Raising a lower bound with batches of operators: 5 electrons in 5 orbitals of H₂B···CH₃···H with C 1.83 Å from B and 1.76 Å from H8

The reacting complex H₂B···CH₃···H, with C 1.83 Å from B and 1.76 Å from H8, in a straight line. Bond lengths in Å: C–H4 1.08. We keep 5 electrons in 5 localized ROHF/def2-SVP orbitals of the doublet, and freeze the other 12. Filled in the mean field: 1 = σ(C–H4), 2 = σ(C–B). Half filled: 3 = s(H8). Empty: 4 = σ*(C–B), 5 = σ*(C–H4).

Let a_p and b_p remove an up and a down electron from orbital p, and E_pq = a_p†a_q + b_p†b_q. Then H = Σ h_pq E_pq + ½ Σ (pq|rs) (E_pq E_rs − δ_qr E_ps) is defined by these rounded integrals, with h_pq = h_qp and (pq|rs) = (qp|rs) = (rs|pq). Any others are set to zero. That can drop small repulsion integrals, apart from their mean field, which we add to h. With that and the rounding, this H is only a model of the active space. Energies are in millihartree.
h11 = −2420, h22 = −2078, h33 = −1417, h44 = −1443, h55 = −1527, h12 = −125, h13 = 57, h14 = −29, h15 = −151, h23 = −11, h24 = −281, h25 = −37, h34 = 20, h35 = −10, h45 = −11
(11|11) = 683, (11|22) = 400, (11|33) = 287, (11|44) = 397, (11|55) = 629, (22|22) = 546, (22|33) = 250, (22|44) = 513, (22|55) = 399, (33|33) = 560, (33|44) = 244, (33|55) = 272, (44|44) = 524, (44|55) = 403, (55|55) = 633
(12|12) = 23, (13|13) = 12, (14|14) = 18, (15|15) = 148, (23|23) = 33, (24|24) = 127, (25|25) = 16, (34|34) = 22, (35|35) = 4, (45|45) = 19
(11|12) = 22, (11|13) = −50, (11|14) = 8, (11|23) = 9, (11|24) = 106, (11|25) = 13, (11|34) = 8, (11|35) = 7, (11|45) = 6, (22|12) = 27, (22|13) = −14, (22|14) = 18, (22|15) = 74, (22|23) = 62, (22|24) = 42, (22|25) = 18, (22|34) = −26, (22|35) = 2, (22|45) = 11, (33|12) = −21, (33|13) = 31, (33|14) = −9, (33|15) = 19, (33|23) = −73, (33|24) = 32, (33|25) = −4, (33|34) = 64, (33|35) = −10, (33|45) = −12, (44|12) = 21, (44|13) = −16, (44|14) = 14, (44|15) = 86, (44|23) = 57, (44|24) = 42, (44|25) = 13, (44|34) = −26, (44|45) = 6, (55|12) = 17, (55|13) = −45, (55|14) = 5, (55|15) = −8, (55|23) = 13, (55|24) = 113, (55|25) = 9, (55|34) = 8, (55|35) = 9, (55|45) = 4
(12|13) = −4, (12|14) = 17, (12|23) = 11, (12|24) = 3, (12|25) = 15, (12|34) = −6, (12|35) = 3, (12|45) = 16, (13|14) = −2, (13|15) = 3, (13|23) = −10, (13|24) = −7, (13|34) = 6, (14|23) = 6, (14|24) = 2, (14|25) = 14, (14|34) = −3, (14|35) = 2, (14|45) = 17, (15|23) = 8, (15|24) = 47, (15|34) = 4, (15|35) = −19, (15|45) = −2, (23|24) = −14, (23|25) = 5, (23|34) = −22, (23|35) = 2, (23|45) = 5, (24|25) = 3, (24|34) = 28, (24|35) = −3, (24|45) = 2, (25|34) = −2, (25|45) = 16, (34|35) = −3, (34|45) = −3, (35|45) = 2

E₀ is the lowest energy of this finite-basis H for N↑ = 3 up and N↓ = 2 down electrons. Write u_p = a_p†a_p and d_p = b_p†b_p for the occupations. ⟨H⟩ is linear in the moments, the expectation values of normal-ordered products, which make up the reduced density matrices (RDMs). As H is real, we can take the state to be real, so that a product and its adjoint have the same moment. Minimizing ⟨H⟩ over all values of the moments that meet a chosen set of necessary conditions is a semidefinite program, and gives a lower bound (the variational 2-RDM method, or bootstrap).

The N-representability conditions that we impose are:
- Sum rules: ⟨(N↑ − 3)X⟩ = ⟨(N↓ − 2)X⟩ = 0, where X is 1, a_p†a_q or b_p†b_q.
- The square O†O has ⟨O†O⟩ ≥ 0 for every real combination O of the operators in a chosen basis, so that their moment matrix ⟨A†B⟩ is positive semidefinite. It has a block for each way of changing N↑ and N↓: a†a (with b†b and 1), a†b, b†a, aa, ba, bb, a†a†, a†b†, b†b†, a, b, a† and b†. Complete blocks give the P (pair), Q (hole pair) and G (particle–hole) conditions.

For a cubic operator O, the three-body terms cancel in the anticommutator {O†, O} = O†O + OO†, which we take as its square. So ⟨{O†, O}⟩ ≥ 0 is one more condition on the same moments (Erdahl). Cubic operators in the basis get blocks of their own, with entries ⟨{A†, B}⟩. The blocks are a†aa (with b†ba), b†bb (with a†ba), a†bb and b†aa, which if complete give the T2 condition, and aaa, baa, bba and bbb, which give T1.

This H is small enough to diagonalize, so we do that first. To make a trial state, we take the main kets of the exact lowest state, and optimize and round their amplitudes. This trial state, which we don't normalize, gives an upper bound. In its kets, pq creates the singlet pair a_p†b_q† + a_q†b_p†, pp creates a_p†b_p†, and a lone p creates a_p†.
ψ = 1000|11 22 3⟩ − 103|11 44 3⟩ − 84|22 55 3⟩ − 48|11 34 2⟩ + 30|11 44 2⟩ − 22|11 24 3⟩ − 19|11 33 4⟩ − 15|22 55 1⟩ + 14|12 45 3⟩ − 13|11 22 4⟩ − 12|15 24 3⟩ + 10|44 55 3⟩ + 8|11 33 2⟩ + 8|14 33 2⟩ − 8|22 44 3⟩ − 7|11 55 3⟩ − 7|13 22 4⟩ − 6|12 44 3⟩ + 6|15 33 2⟩ + 6|22 34 1⟩ − 5|12 55 3⟩ − 4|23 55 4⟩ + 3|11 33 5⟩ + 3|11 35 2⟩ − 3|11 45 2⟩ + 3|22 33 5⟩ − 3|22 44 1⟩ + 3|22 45 1⟩ − 3|44 55 2⟩ + 2|12 33 5⟩ + 2|13 22 5⟩ + 2|22 45 3⟩ − 2|24 33 1⟩ − 2|24 55 3⟩ + 2|44 55 1⟩ − |15 33 4⟩ − |15 44 2⟩ + |15 44 3⟩ + |33 55 4⟩
Its energy is U ≈ −6633.968, and its correlation energy, counted from its first ket, is 33. The orbitals hold 1.98, 1.97, 1.00, 0.03 and 0.02 electrons. By the gap we mean U minus the lower bound, and by a gain or loss a rise or fall of the lower bound. We also use E₀ to judge our progress and decide when to stop.

We start with every linear and quadratic operator in the basis. The bound is then −6635.295.

For a large molecule, one solve for each operator is too slow, so here we add batches of up to 6. A candidate is an operator or small group that would give its block a negative eigenvalue at the minimizer, and its square is that of the lowest eigenvector. In each round we shortlist up to 80 candidates, by cheap estimates that use ψ. Choices are made before rounding, and ties or very near ties are broken arbitrarily. Gains, losses and computed bounds follow from the rounded gaps, so a very small gain or loss shows as zero. Moments, matrix entries, weights and other diagnostics are each rounded from unrounded values, so they can disagree in the last digits, or show as zero when small. Numbers are computed in floating point unless they are called proved. Proved bounds are rounded outwards, and the windows between them come from the printed numbers, as do percentages. By the minimizer we mean the optimal moments, taken near their analytic centre if they aren't unique.

If a square averages to −v at the minimizer, forcing it up to zero should raise the bound by about kv²/2, where k is its stiffness. A new operator often gains more than that, since it allows other squares too. One extra solve gives the stiffness of every square: 1/k = gᵀ(∇²Φ)⁻¹g, where g is the gradient of that average with respect to the independent moments, and Φ = −μ Σ log det is the interior-point solver's barrier, summed over the blocks and scalar inequalities, at the central path's point with μ = gap/200.

Candidates can overlap, if they push the minimizer the same way. With C_ij = g_iᵀ(∇²Φ)⁻¹g_j, the overlap of two is C_ij/√(C_ii C_jj), and a batch's joint estimate is the maximum of w·v − wᵀCw/2 over weights w ≥ 0. We fill batches in several ways: by violation per operator, by estimate per operator, by whatever adds most to the joint estimate per operator, and by estimate within each of the two most promising blocks, if that gives a full batch that is new. We then solve again for each batch and keep the best. The gains of single candidates and pairs are shown only for comparison, and the pairs are mostly those with the lowest and highest overlaps.

The dual solution is a certificate: it writes ⟨H⟩ as the bound plus nonnegative terms, such as weighted squares. A term's slack is its value in ψ, so the slacks add up to the gap and show where the bound, or ψ, falls short. In a tight certificate, an operator's square can therefore have a large weight only if the operator nearly annihilates ψ. A certificate's split into squares isn't unique, so squares that we quote in different places can come from different splits.

Round 1. The gap is 1.327.
Terms with most slack, taking at most one from each block: the square of b1†b2 − 0.97 a2†a1 + 0.91 a1†a2 + 0.88 u2 + … with weight 37 has 0.41; the square of a5†b5 − 0.97 a4†b4 − 0.93 a2†b2 + 0.89 a1†b1 + … with weight 34 has 0.08.
The off-diagonal moments that lower the minimizer's energy most, relative to ψ, are ⟨a1†b1†b5a5⟩ = −0.0868 (−0.0833 in ψ; coefficient 296 in ⟨H⟩, counting every term with this moment), ⟨a2†b2†b4a4⟩ = −0.1045 (−0.1013 in ψ; coefficient 254 in ⟨H⟩), ⟨u1b1†b3⟩ = 0.0037 (0.0004 in ψ; coefficient −100 in ⟨H⟩) and ⟨u2b2†b3⟩ = −0.0109 (−0.0084 in ψ; coefficient 124 in ⟨H⟩).
The candidates in any of the batches:
add | lowest eigenvector of the enlarged matrix | eigenvalue −v | eigenvector's square in ψ | k | kv²/2 | gain
b2†b5a1 | b2†b5a1 | −0.00030 | 0.00051 | 40000 | 0.002 | 0.001
b5†b2a5 | b5†b2a5 | −0.00019 | 0.00075 | 33000 | 0.001 | 0.001
b4a4a1, b5a4a2, b4a5a2 | 0.9 b5a4a2 + 0.4 b4a5a2 + 0.3 b4a4a1 | −0.00065 | 0.00032 | 99000 | 0.021 | 0.017
b5a4a1, b4a5a1, b5a5a2 | 0.7 b5a4a1 + 0.6 b4a5a1 + 0.3 b5a5a2 | −0.0010 | 0.00024 | 96000 | 0.048 | 0.052
b4b1a1, b5b1a2 | b5b1a2 + 0.2 b4b1a1 | −0.00039 | 0.00018 | 250000 | 0.019 | 0.025
b5b1a1, b2b1a4 | 0.9 b5b1a1 + 0.4 b2b1a4 | −0.00038 | 0.00016 | 330000 | 0.024 | 0.026
b5b4a1, b4b2a4 | 0.8 b5b4a1 − 0.6 b4b2a4 | −0.00052 | 0.00021 | 100000 | 0.014 | 0.012
b2b1a5 | b2b1a5 | −0.00031 | 0.00042 | 37000 | 0.002 | 0.001
Some pairs of them:
one | other | overlap | gain from both
b2†b5a1 | b2b1a5 | 0.89 | 0.002
b5†b2a5 | b2b1a5 | 0.93 | 0.001
b5a4a1, b4a5a1, b5a5a2 | b4b1a1, b5b1a2 | 0.00 | 0.071
b5b1a1, b2b1a4 | b2b1a5 | −0.11 | 0.028
The batches:
filled by | candidates | sum of estimates | joint estimate | gain
most violated | b5a4a1, b4a5a1, b5a5a2; b2b1a5; b2†b5a1; b5†b2a5 | 0.053 | 0.044 | 0.052
highest estimates | b5a4a1, b4a5a1, b5a5a2; b5b1a1, b2b1a4; b2b1a5 | 0.074 | 0.068 | 0.071
best joint estimate | b5a4a1, b4a5a1, b5a5a2; b5b1a1, b2b1a4; b2b1a5 | 0.074 | 0.068 | 0.071
block bba only | b5b1a1, b2b1a4; b4b1a1, b5b1a2; b5b4a1, b4b2a4 | 0.057 | 0.056 | 0.055
block baa only | b5a4a1, b4a5a1, b5a5a2; b4a4a1, b5a4a2, b4a5a2 | 0.069 | 0.045 | 0.068
We keep b5a4a1, b4a5a1, b5a5a2, b5b1a1, b2b1a4 and b2b1a5. Since b5a5a2 takes an electron from the nearly empty σ*(C–H4), and its adjoint puts an electron into the nearly full σ(C–B), both nearly annihilate ψ, and its square averages to only 0.018 there. The new certificate has b5a5a2 in the square of b4a5a1 + 0.64 b5a4a1 + 0.37 b5a5a2, with weight 77.

Round 2. The gap is 1.256.
Slack in each block or other part of the certificate, leaving out any that rounds to zero: a†a 0.74, a†b 0.15, b†a 0.04, ba 0.09, bb 0.09, a†a† 0.05, a†b† 0.06, baa 0.03, bba 0.01.
The candidates in any of the batches:
add | eigenvector | −v | in ψ | k | kv²/2 | gain
b5a2a1, b2a5a1 | 0.7 b5a2a1 + 0.7 b2a5a1 + 0.2 b4a5a1 + 0.2 b5a4a1 + … | −0.00057 | 0.00032 | 150000 | 0.024 | 0.028
b3a5a1 | 0.6 b4a5a1 + 0.6 b5a4a1 − 0.5 b3a5a1 + 0.3 b5a5a2 | −0.00017 | 0.00018 | 310000 | 0.004 | 0.012
b4a4a2, b4a4a3 | 0.8 b4a4a2 − 0.5 b4a5a1 − 0.2 b5a5a2 − 0.2 b5a4a1 + … | −0.00046 | 0.00025 | 420000 | 0.044 | 0.055
b1a5a4 | 0.9 b1a5a4 + 0.3 b4a5a1 + 0.2 b5a4a1 + … | −0.00038 | 0.00019 | 110000 | 0.008 | 0.016
b4b1a1, b5b2a1, b5b1a2, b4b2a2 | 0.7 b5b1a2 + 0.5 b5b2a1 + 0.4 b2b1a5 − 0.3 b4b2a2 + … | −0.00083 | 0.00029 | 370000 | 0.13 | 0.156
b4b2a1, b5b2a2 | 0.7 b5b1a1 − 0.7 b4b2a1 − 0.2 b5b2a2 + 0.1 b2b1a4 + … | −0.00046 | 0.00023 | 310000 | 0.033 | 0.052
b5b1a2 | 0.7 b2b1a5 + 0.7 b5b1a2 − 0.1 b5b1a1 + … | −0.00045 | 0.00014 | 150000 | 0.015 | 0.014
b5b2a2 | b5b1a1 − 0.1 b2b1a5 − 0.1 b5b2a2 + 0.08 b2b1a4 | −0.00016 | 0.000076 | 820000 | 0.010 | 0.014
Some pairs of them:
one | other | overlap | gain from both
b5a2a1, b2a5a1 | b4b1a1, b5b2a1, b5b1a2, b4b2a2 | 0.28 | 0.166
b5a2a1, b2a5a1 | b5b1a2 | 0.27 | 0.030
b1a5a4 | b5b1a2 | −0.39 | 0.034
b5b1a2 | b5b2a2 | 0.05 | 0.031
The batches:
filled by | candidates | sum of estimates | joint estimate | gain
most violated | b5b1a2; b1a5a4; b5a2a1, b2a5a1; b4b2a1, b5b2a2 | 0.080 | 0.085 | 0.104
highest estimates | b4b1a1, b5b2a1, b5b1a2, b4b2a2; b4a4a2, b4a4a3 | 0.174 | 0.17 | 0.197
best joint estimate | b4b1a1, b5b2a1, b5b1a2, b4b2a2; b5b2a2; b1a5a4 | 0.148 | 0.17 | 0.203
block bba only | b4b1a1, b5b2a1, b5b1a2, b4b2a2; b4b2a1, b5b2a2 | 0.163 | 0.14 | 0.220
block baa only | b4a4a2, b4a4a3; b5a2a1, b2a5a1; b1a5a4; b3a5a1 | 0.080 | 0.085 | 0.131
We keep b4b1a1, b4b2a1, b5b2a1, b5b1a2, b4b2a2 and b5b2a2. Since b4b1a1 takes an electron from the nearly empty σ*(C–B), and its adjoint puts an electron into the nearly full σ(C–H4), both nearly annihilate ψ, and its square averages to only 0.019 there. The new certificate has b4b1a1 in the square of b5b1a2 + 0.88 b5b2a1 + 0.7 b2b1a5 + 0.39 b4b1a1 + …, with weight 97, and its cross terms with b4b1a1 supply 53 of the coefficient 94 of ⟨a1†b4†b2a5⟩ in ⟨H⟩.

Round 3. The gap is 1.036.
The candidates in any of the batches:
add | eigenvector | −v | in ψ | k | kv²/2 | gain
b5a5a1 | 0.7 b4a5a1 + 0.5 b5a5a1 + 0.5 b5a4a1 + 0.3 b5a5a2 | −0.00019 | 0.00018 | 420000 | 0.008 | 0.015
b3a4a2, b4a4a2, b3a5a2, b1a5a4 | 0.7 b1a5a4 + 0.5 b4a5a1 − 0.4 b4a4a2 − 0.2 b3a4a2 + … | −0.00064 | 0.000067 | 230000 | 0.047 | 0.082
b4a4a2, b4a4a3 | 0.8 b4a4a2 − 0.5 b4a5a1 + 0.2 b4a4a3 − 0.2 b5a5a2 + … | −0.00032 | 0.00021 | 460000 | 0.024 | 0.027
b4a5a2 | 0.9 b4a5a1 + 0.3 b5a4a1 + 0.3 b4a5a2 + 0.2 b5a5a2 | −0.00021 | 0.00020 | 430000 | 0.009 | 0.019
b5a4a3 | 0.7 b5a4a1 + 0.6 b4a5a1 + 0.3 b5a5a2 − 0.3 b5a4a3 | −0.00013 | 0.00018 | 420000 | 0.004 | 0.011
b1a5a4 | 0.8 b1a5a4 + 0.5 b4a5a1 + 0.2 b5a4a1 + 0.03 b5a5a2 | −0.00032 | 0.00018 | 160000 | 0.008 | 0.016
b2b1a1 | 0.6 b5b2a1 + 0.5 b5b1a2 − 0.5 b5b1a1 − 0.013 b2b1a1 + … | −0.00015 | 0.00025 | 1100000 | 0.012 | 0.019
b3b2a1 | 0.7 b5b2a1 + 0.4 b3b2a1 − 0.3 b2b1a5 + 0.3 b4b2a2 + … | −0.00035 | 0.00035 | 230000 | 0.014 | 0.019
b2b1a2 | 0.5 b2b1a5 − 0.5 b4b2a2 + 0.5 b2b1a4 + 0.02 b2b1a2 + … | −0.00027 | 0.00019 | 510000 | 0.019 | 0.044
b3b2a2 | 0.9 b4b2a2 + 0.3 b2b1a4 + 0.2 b5b2a1 − 0.2 b3b2a2 + … | −0.00028 | 0.00012 | 470000 | 0.018 | 0.021
b3b2a3 | 0.7 b4b2a2 − 0.5 b3b2a3 + 0.3 b2b1a4 + 0.2 b5b1a1 + … | −0.00031 | 0.000077 | 450000 | 0.022 | 0.029
b4b3a4 | 0.9 b4b2a2 + 0.3 b2b1a4 + 0.2 b5b2a1 − 0.022 b4b3a4 + … | −0.00035 | 0.000093 | 500000 | 0.031 | 0.034
Some pairs of them:
one | other | overlap | gain from both
b5a4a3 | b1a5a4 | −0.38 | 0.029
b2b1a2 | b4b3a4 | 0.11 | 0.075
b3b2a2 | b3b2a3 | 0.68 | 0.035
b3b2a2 | b4b3a4 | 0.93 | 0.042
The batches:
filled by | candidates | sum of estimates | joint estimate | gain
most violated | b3b2a1; b4b3a4; b1a5a4; b3b2a3; b3b2a2; b2b1a2 | 0.112 | 0.058 | 0.132
highest estimates | b4b3a4; b3b2a3; b2b1a2; b3b2a2; b3b2a1; b2b1a1 | 0.116 | 0.062 | 0.133
best joint estimate | b4b3a4; b2b1a2; b4a4a2, b4a4a3; b5a4a3; b1a5a4 | 0.086 | 0.090 | 0.134
block baa only | b3a4a2, b4a4a2, b3a5a2, b1a5a4; b4a5a2; b5a5a1 | 0.064 | 0.062 | 0.129
We keep b4a4a2, b4a4a3, b5a4a3, b1a5a4, b2b1a2 and b4b3a4.

Round 4. The gap is 0.902.
The candidates in any of the batches:
add | eigenvector | −v | in ψ | k | kv²/2 | gain
b5a5a1 | 0.5 b5a5a1 + 0.5 b4a5a1 + 0.4 b5a4a1 − 0.3 b1a5a4 + … | −0.00025 | 0.00018 | 450000 | 0.014 | 0.023
b2a3a2 | 0.7 b4a4a2 − 0.5 b4a5a1 − 0.5 b4a4a3 + 0.07 b2a3a2 + … | −0.00027 | 0.00015 | 410000 | 0.015 | 0.025
b3a5a2 | 0.7 b1a5a4 + 0.5 b4a5a1 − 0.5 b4a4a2 + 0.1 b3a5a2 + … | −0.00028 | 0.00011 | 870000 | 0.034 | 0.045
b4a5a2 | 0.8 b4a5a1 − 0.3 b4a4a2 + 0.3 b4a5a2 + 0.3 b5a4a1 + … | −0.00026 | 0.00021 | 400000 | 0.014 | 0.031
b3a5a3 | 0.6 b4a5a1 + 0.6 b1a5a4 − 0.4 b4a4a2 + 0.3 b3a5a3 + … | −0.00025 | 0.00010 | 490000 | 0.015 | 0.032
b4a5a3 | 0.7 b1a5a4 − 0.5 b4a4a2 + 0.4 b4a5a1 + 0.2 b4a5a3 + … | −0.00018 | 0.00015 | 640000 | 0.010 | 0.018
b2b1a1 | 0.6 b5b1a2 + 0.6 b5b2a1 + 0.3 b4b1a1 − 0.012 b2b1a1 + … | −0.00011 | 0.00024 | 1800000 | 0.011 | 0.018
b3b2a1 | 0.7 b5b2a1 + 0.4 b3b2a1 − 0.3 b2b1a5 + 0.3 b5b1a2 + … | −0.00028 | 0.00034 | 270000 | 0.011 | 0.015
b4b2a3 | 0.7 b4b2a2 + 0.5 b4b2a3 + 0.3 b5b1a1 − 0.2 b5b1a2 + … | −0.00016 | 0.000093 | 440000 | 0.006 | 0.014
b5b1a4 | 0.5 b2b1a5 + 0.5 b5b1a4 + 0.4 b5b2a1 + 0.4 b5b1a2 + … | −0.00027 | 0.00022 | 200000 | 0.007 | 0.016
b5b1a4, b4b1a5, b5b2a5 | 0.5 b5b1a4 + 0.5 b4b1a5 + 0.4 b2b1a5 + 0.4 b5b1a2 + … | −0.00059 | 0.00030 | 140000 | 0.024 | 0.031
b4b3a5 | 0.8 b2b1a5 − 0.6 b4b2a2 + 0.1 b2b1a4 − 0.015 b4b3a5 + … | −0.00016 | 0.000075 | 580000 | 0.007 | 0.015
Some pairs of them:
one | other | overlap | gain from both
b2a3a2 | b4b2a3 | −0.29 | 0.057
b3a5a2 | b3a5a3 | 0.40 | 0.052
b3a5a2 | b4a5a3 | 0.44 | 0.046
b4a5a3 | b5b1a4 | −0.06 | 0.035
The batches:
filled by | candidates | sum of estimates | joint estimate | gain
most violated | b3a5a2; b3b2a1; b2a3a2; b5b1a4; b4a5a2; b3a5a3 | 0.096 | 0.078 | 0.115
highest estimates | b3a5a2; b3a5a3; b2a3a2; b5a5a1; b4a5a2; b3b2a1 | 0.103 | 0.079 | 0.133
best joint estimate | b3a5a2; b2a3a2; b4b2a3; b5a5a1; b5b1a4; b3b2a1 | 0.087 | 0.10 | 0.159
block baa only | b3a5a2; b3a5a3; b2a3a2; b5a5a1; b4a5a2; b4a5a3 | 0.102 | 0.071 | 0.125
block bba only | b3b2a1; b2b1a1; b5b1a4, b4b1a5, b5b2a5; b4b3a5 | 0.053 | 0.048 | 0.094
We keep b5a5a1, b2a3a2, b3a5a2, b3b2a1, b4b2a3 and b5b1a4. To see why b4a4a2 and b2a3a2 go together, note that b4a4a2|11 44 2⟩ = −b2a3a2|11 22 3⟩. These kets have amplitudes 30 and 1000 in ψ, so they cancel in b4a4a2 + 0.03 b2a3a2. Its square averages to 0.00019 in ψ, against 0.0011 for b4a4a2 alone. The new certificate has b2a3a2 in the square of b4a4a2 − 0.78 b4a5a1 − 0.31 b1a5a4 + 0.05 b2a3a2 + …, with weight 158, and its cross terms with b2a3a2 supply 16 of the coefficient 56 of ⟨a3†b2†b4a4⟩ in ⟨H⟩.

Round 5. The gap is 0.743.
Slack by part: a†a 0.33, a†b 0.06, b†a 0.02, ba 0.04, bb 0.02, a†a† 0.04, a†b† 0.07, baa 0.05, bba 0.11.
Terms with most slack: the square of b1†b5 + 0.95 a1†a5 + 0.71 u4 − 0.65 u1 + … with weight 102 has 0.11; the square of b5b1a2 + 0.79 b5b2a1 + 0.59 b2b1a5 + 0.35 b4b1a1 + … with weight 144 has 0.08.
The candidates in any of the batches:
add | eigenvector | −v | in ψ | k | kv²/2 | gain
b5a2a1, b2a5a1 | 0.5 b5a2a1 − 0.5 b4a4a2 + 0.4 b2a5a1 + 0.4 b4a5a1 + … | −0.00027 | 0.00021 | 260000 | 0.009 | 0.017
b1a3a1 | 0.7 b4a4a3 + 0.6 b5a5a1 − 0.4 b1a5a4 − 0.018 b1a3a1 + … | −0.00023 | 0.00014 | 590000 | 0.016 | 0.017
b4a4a1 | 0.5 b5a5a1 − 0.5 b4a4a3 − 0.4 b1a5a4 − 0.09 b4a4a1 + … | −0.00012 | 0.00012 | 890000 | 0.006 | 0.009
b4a5a2 | 0.5 b5a5a1 + 0.5 b4a5a1 − 0.4 b4a4a3 + 0.3 b4a5a2 + … | −0.00020 | 0.000068 | 610000 | 0.012 | 0.017
b5a5a3 | 0.6 b4a4a3 − 0.6 b1a5a4 + 0.4 b5a5a1 − 0.1 b5a5a3 + … | −0.00016 | 0.00014 | 660000 | 0.008 | 0.011
b2a5a4 | 0.6 b2a5a4 − 0.5 b4a4a3 + 0.5 b1a5a4 + 0.2 b4a4a2 + … | −0.00025 | 0.00031 | 140000 | 0.004 | 0.009
b4b1a2, b3b2a2 | 0.8 b3b2a2 + 0.6 b4b1a2 − 0.2 b2b1a5 + 0.1 b5b2a2 + … | −0.00049 | 0.000091 | 150000 | 0.018 | 0.034
b4b1a2, b4b1a3 | 0.8 b4b1a2 − 0.4 b4b2a3 + 0.3 b5b2a2 + 0.2 b4b1a3 + … | −0.00049 | 0.00017 | 120000 | 0.014 | 0.021
b3b2a2, b4b1a3 | 0.8 b3b2a2 + 0.4 b4b2a3 − 0.2 b2b1a5 + 0.2 b3b2a1 + … | −0.00044 | 0.00015 | 180000 | 0.017 | 0.024
b4b1a4, b5b2a4 | 0.8 b5b2a4 + 0.3 b5b2a1 + 0.3 b4b1a4 + 0.2 b2b1a5 + … | −0.00050 | 0.00028 | 75000 | 0.009 | 0.013
b4b2a4 | 0.7 b4b2a4 − 0.5 b2b1a5 + 0.2 b5b2a1 + 0.2 b3b2a1 + … | −0.00026 | 0.00018 | 220000 | 0.007 | 0.010
b5b4a4 | 0.6 b5b1a2 + 0.5 b5b2a1 − 0.5 b4b2a2 − 0.019 b5b4a4 + … | −0.00013 | 0.00021 | 1700000 | 0.014 | 0.025
b4b1a5 | 0.6 b5b2a1 + 0.4 b4b1a5 − 0.4 b5b1a4 − 0.3 b5b1a1 + … | −0.00022 | 0.00022 | 340000 | 0.008 | 0.014
b4b3a5 | 0.5 b4b2a2 − 0.4 b2b1a5 − 0.4 b3b2a1 + 0.021 b4b3a5 + … | −0.00022 | 0.00016 | 610000 | 0.015 | 0.035
b5b3a5 | 0.6 b2b1a5 − 0.5 b5b2a1 − 0.4 b5b1a1 − 0.011 b5b3a5 + … | −0.00011 | 0.00011 | 1500000 | 0.009 | 0.010
Some pairs of them:
one | other | overlap | gain from both
b1a3a1 | b5a5a3 | 0.84 | 0.034
b4a4a1 | b4a5a2 | 0.54 | 0.018
b4a5a2 | b2a5a4 | −0.22 | 0.029
b4b1a2, b3b2a2 | b4b3a5 | 0.00 | 0.061
The batches:
filled by | candidates | sum of estimates | joint estimate | gain
most violated | b4b2a4; b4b1a4, b5b2a4; b2a5a4; b4b1a2, b4b1a3 | 0.034 | 0.026 | 0.071
highest estimates | b1a3a1; b4b3a5; b5b4a4; b4a5a2; b5b3a5; b5a5a3 | 0.074 | 0.050 | 0.120
best joint estimate | b1a3a1; b4b3a5; b4b2a4; b4b1a5; b4b1a2, b3b2a2 | 0.064 | 0.068 | 0.107
block bba only | b4b3a5; b5b4a4; b5b3a5; b3b2a2, b4b1a3; b4b1a5 | 0.063 | 0.048 | 0.108
block baa only | b1a3a1; b4a5a2; b5a5a3; b4a4a1; b5a2a1, b2a5a1 | 0.051 | 0.035 | 0.079
We keep b1a3a1, b4a5a2, b5a5a3, b5b4a4, b4b3a5 and b5b3a5. Note that b5a5a3|22 55 3⟩ = −b1a3a1|11 22 3⟩. These kets have amplitudes −84 and 1000 in ψ, so they cancel in b5a5a3 − 0.084 b1a3a1. Its square averages to 0.0035 in ψ, against 0.011 for b5a5a3 alone.

Round 6. The gap is 0.623.
The candidates in any of the batches:
add | eigenvector | −v | in ψ | k | kv²/2 | gain
b2a2a1 | 0.5 b4a4a3 − 0.5 b4a5a1 + 0.5 b4a4a2 + 0.012 b2a2a1 + … | −0.000089 | 0.00010 | 2300000 | 0.009 | 0.013
b1a5a1, b3a5a1 | 0.8 b1a5a1 − 0.4 b3a5a1 − 0.2 b5a4a1 + 0.1 b5a5a3 + … | −0.00035 | 0.00013 | 180000 | 0.011 | 0.016
b2a4a2 | 0.6 b2a4a2 − 0.6 b1a5a4 + 0.4 b5a4a1 + 0.2 b5a5a2 + … | −0.00023 | 0.00013 | 150000 | 0.004 | 0.007
b5a4a2, b4a5a3, b2a5a4 | 0.6 b2a5a4 + 0.3 b4a5a3 − 0.3 b4a5a1 + 0.3 b5a5a1 + … | −0.00048 | 0.00015 | 180000 | 0.021 | 0.034
b2b1a1 | 0.8 b5b2a1 − 0.3 b5b1a1 + 0.3 b5b1a2 − 0.014 b2b1a1 + … | −0.00013 | 0.00021 | 950000 | 0.008 | 0.014
b4b1a2, b4b1a3 | 0.8 b4b1a2 + 0.3 b5b2a2 − 0.3 b4b2a3 + 0.2 b4b1a3 + … | −0.00051 | 0.00017 | 110000 | 0.014 | 0.026
b3b1a3 | 0.7 b3b1a3 + 0.4 b5b1a2 + 0.4 b5b2a1 + 0.2 b3b2a1 + … | −0.00030 | 0.00017 | 160000 | 0.007 | 0.016
b4b1a4, b5b2a4 | 0.9 b5b2a4 + 0.3 b4b1a4 + 0.2 b2b1a5 + 0.2 b5b2a1 + … | −0.00087 | 0.00018 | 70000 | 0.026 | 0.037
b4b2a4 | 0.8 b4b2a4 − 0.4 b2b1a5 + 0.3 b5b2a1 + 0.2 b5b1a4 + … | −0.00036 | 0.00017 | 240000 | 0.016 | 0.023
b4b2a4, b5b2a5 | 0.8 b4b2a4 − 0.4 b2b1a5 + 0.4 b5b2a1 − 0.2 b5b1a4 + … | −0.00057 | 0.00018 | 210000 | 0.034 | 0.042
b4b1a5 | 0.5 b5b2a1 + 0.4 b4b2a2 + 0.4 b4b1a5 − 0.3 b5b1a1 + … | −0.00022 | 0.00018 | 320000 | 0.008 | 0.015
Some pairs of them:
one | other | overlap | gain from both
b2a4a2 | b4b2a4 | −0.18 | 0.036
b5a4a2, b4a5a3, b2a5a4 | b3b1a3 | 0.32 | 0.043
b5a4a2, b4a5a3, b2a5a4 | b4b1a4, b5b2a4 | 0.57 | 0.057
b4b1a2, b4b1a3 | b4b1a4, b5b2a4 | 0.51 | 0.055
The batches:
filled by | candidates | sum of estimates | joint estimate | gain
most violated | b4b1a4, b5b2a4; b4b2a4; b3b1a3; b4b1a2, b4b1a3 | 0.063 | 0.045 | 0.094
highest estimates | b4b2a4, b5b2a5; b4b1a4, b5b2a4; b2a2a1; b4b1a5 | 0.077 | 0.071 | 0.103
best joint estimate | b4b2a4, b5b2a5; b2a2a1; b4b1a4, b5b2a4; b2a4a2 | 0.073 | 0.077 | 0.100
block bba only | b4b2a4, b5b2a5; b4b1a4, b5b2a4; b4b1a5; b2b1a1 | 0.076 | 0.060 | 0.098
block baa only | b2a2a1; b5a4a2, b4a5a3, b2a5a4; b1a5a1, b3a5a1 | 0.041 | 0.040 | 0.067
We keep b2a2a1, b4b1a4, b4b2a4, b5b2a4, b4b1a5 and b5b2a5.

Round 7. The gap is 0.520.
Slack by part: a†a 0.21, a†b 0.05, b†a 0.01, ba 0.03, bb 0.02, a†a† 0.03, a†b† 0.04, baa 0.04, bba 0.09.
Terms with most slack: the square of b2†b4 + 0.94 a2†a4 − 0.51 a1†a5 − 0.47 b1†b5 + … with weight 132 has 0.06; the square of b5b2a1 + 0.94 b5b1a2 + 0.44 b2b1a5 + 0.38 b4b1a1 + … with weight 114 has 0.043.
The candidates in any of the batches:
add | eigenvector | −v | in ψ | k | kv²/2 | gain
b1a2a1 | 0.7 b5a5a1 − 0.5 b4a5a1 + 0.4 b4a4a3 − 0.012 b1a2a1 + … | −0.000057 | 0.000075 | 5700000 | 0.009 | 0.013
b4a4a1 | 0.7 b4a4a2 + 0.4 b4a5a2 + 0.3 b4a4a3 + 0.3 b4a4a1 + … | −0.00017 | 0.00011 | 540000 | 0.008 | 0.016
b2a4a2, b3a4a2 | 0.6 b3a4a2 + 0.6 b2a4a2 + 0.4 b5a4a1 − 0.3 b1a5a4 + … | −0.00035 | 0.00021 | 190000 | 0.012 | 0.022
b1a5a2 | 0.6 b5a5a1 − 0.5 b4a5a1 − 0.3 b1a5a4 − 0.2 b1a5a2 + … | −0.000082 | 0.00011 | 1500000 | 0.005 | 0.014
b5a5a4 | 0.6 b5a5a1 − 0.5 b5a4a1 − 0.4 b4a5a1 + 0.007 b5a5a4 + … | −0.000048 | 0.000068 | 3900000 | 0.004 | 0.010
b5b4a1 | 0.6 b5b4a1 − 0.5 b4b2a2 + 0.3 b5b2a1 + 0.2 b5b2a4 + … | −0.00020 | 0.00011 | 210000 | 0.004 | 0.009
b3b1a2, b4b1a3, b5b2a3 | 0.6 b3b1a2 + 0.4 b5b1a2 − 0.3 b4b1a3 − 0.3 b2b1a4 + … | −0.00051 | 0.00013 | 230000 | 0.030 | 0.061
b4b3a2 | 0.5 b4b2a4 − 0.5 b5b2a4 − 0.4 b4b3a2 − 0.3 b5b1a2 + … | −0.00017 | 0.00015 | 810000 | 0.012 | 0.019
b2b1a3 | 0.7 b2b1a4 + 0.5 b5b2a4 + 0.3 b4b2a4 + 0.018 b2b1a3 + … | −0.00025 | 0.00013 | 410000 | 0.013 | 0.016
b3b1a3 | 0.5 b3b1a3 + 0.5 b5b1a2 + 0.4 b5b2a1 + 0.3 b4b2a3 + … | −0.00023 | 0.00010 | 300000 | 0.008 | 0.016
b3b2a3 | 0.7 b3b2a3 + 0.4 b3b2a1 + 0.3 b4b2a3 + 0.3 b4b2a4 + … | −0.00021 | 0.00011 | 270000 | 0.006 | 0.013
b5b1a5 | 0.6 b5b1a5 + 0.4 b4b1a5 + 0.4 b5b1a2 + 0.3 b2b1a5 + … | −0.00020 | 0.00011 | 200000 | 0.004 | 0.009
b4b2a5 | 0.7 b2b1a4 − 0.4 b4b1a5 − 0.4 b4b2a5 − 0.2 b4b2a1 + … | −0.00033 | 0.00038 | 140000 | 0.008 | 0.013
Some pairs of them:
one | other | overlap | gain from both
b1a2a1 | b2b1a3 | 0.02 | 0.027
b1a5a2 | b5a5a4 | 0.41 | 0.015
b3b1a2, b4b1a3, b5b2a3 | b3b1a3 | 0.32 | 0.070
b3b1a2, b4b1a3, b5b2a3 | b5b1a5 | −0.16 | 0.077
The batches:
filled by | candidates | sum of estimates | joint estimate | gain
most violated | b4b2a5; b2b1a3; b3b1a3; b3b2a3; b5b1a5; b5b4a1 | 0.043 | 0.039 | 0.082
highest estimates | b2b1a3; b4b3a2; b3b1a2, b4b1a3, b5b2a3; b1a2a1 | 0.064 | 0.057 | 0.109
best joint estimate | b2b1a3; b4b3a2; b1a2a1; b3b1a2, b4b1a3, b5b2a3 | 0.064 | 0.057 | 0.109
block bba only | b2b1a3; b4b3a2; b3b1a2, b4b1a3, b5b2a3; b3b1a3 | 0.063 | 0.051 | 0.107
block baa only | b1a2a1; b4a4a1; b2a4a2, b3a4a2; b1a5a2; b5a5a4 | 0.038 | 0.029 | 0.070
We keep b1a2a1, b3b1a2, b4b3a2, b2b1a3, b4b1a3 and b5b2a3. Note that b4a5a1|12 45 3⟩ = −b1a2a1|11 22 3⟩. These kets have amplitudes 14 and 1000 in ψ, so they cancel in b4a5a1 + 0.014 b1a2a1. Its square averages to 0.00032 in ψ, against 0.00052 for b4a5a1 alone.

Round 8. The gap is 0.411.
The candidates in any of the batches:
add | eigenvector | −v | in ψ | k | kv²/2 | gain
b1a4a1 | 0.7 b5a5a1 + 0.6 b4a5a1 + 0.3 b4a4a2 + 0.04 b1a4a1 + … | −0.000032 | 0.000038 | 5300000 | 0.003 | 0.006
b4a4a1 | 0.7 b4a4a2 + 0.4 b4a5a2 + 0.3 b4a4a3 + 0.2 b4a4a1 + … | −0.00016 | 0.000089 | 740000 | 0.009 | 0.018
b2a4a2, b3a4a2 | 0.6 b3a4a2 + 0.5 b2a4a2 − 0.4 b4a4a2 + 0.3 b5a4a1 + … | −0.00026 | 0.00020 | 400000 | 0.014 | 0.024
b1a5a2 | 0.6 b5a5a1 − 0.5 b4a5a1 − 0.4 b1a5a4 − 0.2 b1a5a2 + … | −0.000069 | 0.000070 | 1700000 | 0.004 | 0.011
b5a5a4 | 0.7 b5a5a1 − 0.4 b5a4a1 − 0.3 b4a5a1 + 0.008 b5a5a4 + … | −0.000050 | 0.000048 | 4400000 | 0.006 | 0.011
b3b1a1 | 0.5 b5b1a2 + 0.4 b5b2a1 + 0.3 b3b1a1 + 0.3 b4b2a3 + … | −0.00013 | 0.00012 | 860000 | 0.007 | 0.012
b5b3a1 | 0.5 b5b2a1 + 0.5 b5b1a2 − 0.5 b5b3a1 + 0.2 b3b2a1 + … | −0.00024 | 0.00020 | 140000 | 0.004 | 0.011
b3b2a2 | 0.8 b3b2a2 + 0.3 b3b1a2 − 0.3 b4b1a3 − 0.2 b2b1a5 + … | −0.00039 | 0.00011 | 210000 | 0.016 | 0.026
b3b1a3 | 0.7 b3b1a3 + 0.3 b4b2a3 + 0.3 b2b1a5 + 0.2 b4b1a3 + … | −0.00023 | 0.00010 | 160000 | 0.004 | 0.007
b3b2a3 | 0.7 b3b2a3 + 0.4 b4b2a3 + 0.3 b3b2a1 + 0.3 b4b2a4 + … | −0.00026 | 0.000075 | 400000 | 0.014 | 0.022
b5b3a4 | 0.5 b5b2a4 − 0.5 b5b2a1 + 0.3 b4b2a1 − 0.03 b5b3a4 + … | −0.00021 | 0.00011 | 440000 | 0.010 | 0.016
b3b1a5 | 0.7 b4b1a5 − 0.4 b3b1a5 − 0.3 b2b1a4 + 0.3 b5b1a1 + … | −0.00026 | 0.00031 | 150000 | 0.005 | 0.010
b4b2a5 | 0.7 b2b1a4 − 0.5 b4b1a5 − 0.4 b4b2a5 − 0.2 b4b2a1 + … | −0.00043 | 0.00032 | 160000 | 0.015 | 0.023
b5b4a5 | 0.5 b4b2a1 − 0.5 b3b1a2 + 0.4 b4b1a5 + 0.019 b5b4a5 + … | −0.00017 | 0.00017 | 750000 | 0.011 | 0.016
Some pairs of them:
one | other | overlap | gain from both
b1a5a2 | b5a5a4 | 0.39 | 0.015
b1a5a2 | b5b3a1 | −0.10 | 0.023
b5a5a4 | b3b2a2 | 0.04 | 0.035
b3b1a1 | b3b1a3 | 0.35 | 0.020
The batches:
filled by | candidates | sum of estimates | joint estimate | gain
most violated | b4b2a5; b3b2a2; b3b2a3; b3b1a5; b5b3a1; b3b1a3 | 0.058 | 0.046 | 0.115
highest estimates | b3b2a2; b4b2a5; b3b2a3; b5b4a5; b5b3a4; b4a4a1 | 0.075 | 0.061 | 0.110
best joint estimate | b3b2a2; b4b2a5; b5b3a4; b4a4a1; b5b4a5; b3b2a3 | 0.075 | 0.061 | 0.110
block bba only | b3b2a2; b4b2a5; b3b2a3; b5b4a5; b5b3a4; b3b1a1 | 0.073 | 0.055 | 0.111
block baa only | b4a4a1; b2a4a2, b3a4a2; b5a5a4; b1a5a2; b1a4a1 | 0.036 | 0.028 | 0.070
We keep b5b3a1, b3b2a2, b3b1a3, b3b2a3, b3b1a5 and b4b2a5. Note that (b3b2a2)†|11 44 3⟩ = −(b4b3a4)†|11 22 3⟩. These kets have amplitudes −103 and 1000 in ψ, so they cancel in the adjoint of b3b2a2 − 0.1 b4b3a4. Its square averages to 0.00024 in ψ, against 0.011 for b3b2a2 alone. The new certificate has b3b2a2 in the square of b3b2a2 + 0.69 b5b2a1 − 0.67 b3b2a3 + 0.42 b5b1a1 + …, with weight 89, and its cross terms with b3b2a2 supply −118 of the coefficient −146 of ⟨d3a2†a3⟩ in ⟨H⟩.

With 48 operators added, the bound is −6634.264 and the gap is 0.296. We stop here to keep the program small.

Gains from completing one block: a†aa → 0.251; b†bb → 0.255; a†bb → 0.085; b†aa → 0.094; aaa → 0.000; baa → 0.173; bba → 0.167; bbb → 0.000.
Completing every cubic block would leave a gap of 0.036.

Call an orbital full if it holds over 1.5 electrons in ψ, empty if under 0.5, and otherwise half-full. This is what the bound loses when a whole class of operators is taken out of the basis, leaving aside the constant and any linear operators:
takes electrons from | puts them into | operators | loss
full, full, full | – | 3 | 0.059
full, full, half-full | – | 6 | 0.204
empty, empty, full | – | 14 | 0.373
empty, full, half-full | – | 7 | 0.169
empty, empty, half-full | – | 6 | 0.143
empty, full, full | – | 9 | 0.424
full, half-full, half-full | – | 2 | 0.045
empty, empty, empty | – | 1 | 0.081

The sum-of-squares certificate for the conditions that we chose, rounded to rational numbers and verified in exact arithmetic, proves E₀ ≥ −6634.265. These are some of its main squares:
weight | operator | slack
454 | b4b2a2 − 0.27 b5b1a1 + 0.19 b4b2a3 − 0.1 b5b1a2 + … | 0.007
270 | b4a4a2 − 0.26 b4a5a1 − 0.21 b4a4a3 − 0.15 b5a5a2 + … | 0.008
241 | b5b1a2 − 0.4 b4b2a4 + 0.37 b2b1a5 + 0.27 b3b2a3 + … | 0.010
166 | b3b2a3 + 0.39 b4b2a4 − 0.37 b3b1a3 − 0.3 b5b2a1 + … | 0.007
156 | b4a5a1 + 0.41 b5a4a1 + 0.33 b4a5a2 − 0.28 b4a4a3 + … | 0.008
142 | b5a5a1 + 0.44 b4a4a3 − 0.17 b1a5a4 + 0.13 b5a5a3 + … | 0.005

With the trial state, we have proved −6634.265 ≤ E₀ ≤ −6633.968, a window of 0.297, or 0.90% of ψ's correlation energy. Our earlier diagonalization gave E₀ ≈ −6633.998, so the lower bound is off by 0.267 and the upper by 0.030.